Onsager's bound for 55 ions in an anisotropic harmonic trap

55 classical point ions move in three dimensions: 30 of kind A (charge q = 1) and 25 of kind B (charge q = 6). A pair at distance r has the energy qq′/r, and the trap gives each particle q(2x² + 2y² + 3z²)/2. Enclose the lowest energy E₀.

Bounds are rounded outwards (lower ones down, upper ones up), and the balanced spring constants down. Gaps come from the printed bounds.

Onsager's idea is to smear each charge over a ball of radius a. By Newton's theorem that can only lower the repulsions, and it adds the self-energy 3q²/(5a). The result is a charged fluid, whose energy is convex in its density, so it can't lie below the fluid's equilibrium.

The fluid. A uniform ellipsoid with charge Q = 180 cancels the trap if its semi-axes have the product 3Q/7 = 540/7 and its depolarizing factors are 2/7, 2/7 and 3/7. The semi-axes X, Y, Z = 4.77471, 4.77471, 3.38378 balance spring constants of 1.99999, 1.99999, 2.99999, just below the true ones, which keeps the bound valid. Its energy is 0.9Q² R_F(X², Y², Z²) = 29160 × 0.23248376 ≈ 6779.226, with Carlson's elliptic integral.

Smearing also raises a particle's trap energy by (7/10)qa². The two costs are least at a³ = (3/7)q, when the ball has the fluid's density, and then total 0.9q²/a. The table uses the unrounded a.
kind | a | cost each | cost in all
A | 0.7539 | 1.19372 | 35.812
B | 1.37 | 23.6494 | 591.235
Subtracting 627.047 gives E₀ ≥ 6152.17.

The best of 300 numerical descents gives 6152.17 ≤ E₀ ≤ 6159.58. Smearing adds 59.72 to each of its second moments Σqx², which the table compares with the fluid's.
axis | fluid's edge | farthest particle | fluid's moment | crystal's | smeared crystal's
x | 4.77 | 4.28 | 820.7 | 759.9 | 819.6
y | 4.77 | 4.28 | 820.7 | 764.0 | 823.7
z | 3.38 | 2.81 | 412.2 | 352.8 | 412.5

Overlapping balls account for 12.8% of the gap (uncertified, from unrounded values): 11 AA pairs within 1.51, the closest at 1.14 (0.3%); 109 AB pairs within 2.12, the closest at 1.71 (3.3%) and 65 BB pairs within 2.74, the closest at 2.25 (9.2%). The rest is the smeared crystal's energy above the fluid's. Relative to the correlation energy, 619.6, by which the crystal undercuts the 6779.226 of the fluid, the gap is 1.2%. Other shapes, each at its best size, do no better:
smearing | lower bound | gap
hollow spheres | 6120.8 | 6.3%
Gaussian clouds | 6130.9 | 4.6%
balls of one radius, 1.303 | 6137.0 | 3.6%

By the virial theorem the trap holds a third of E₀, so in any ground state its energy is between 2050.72 and 2053.20.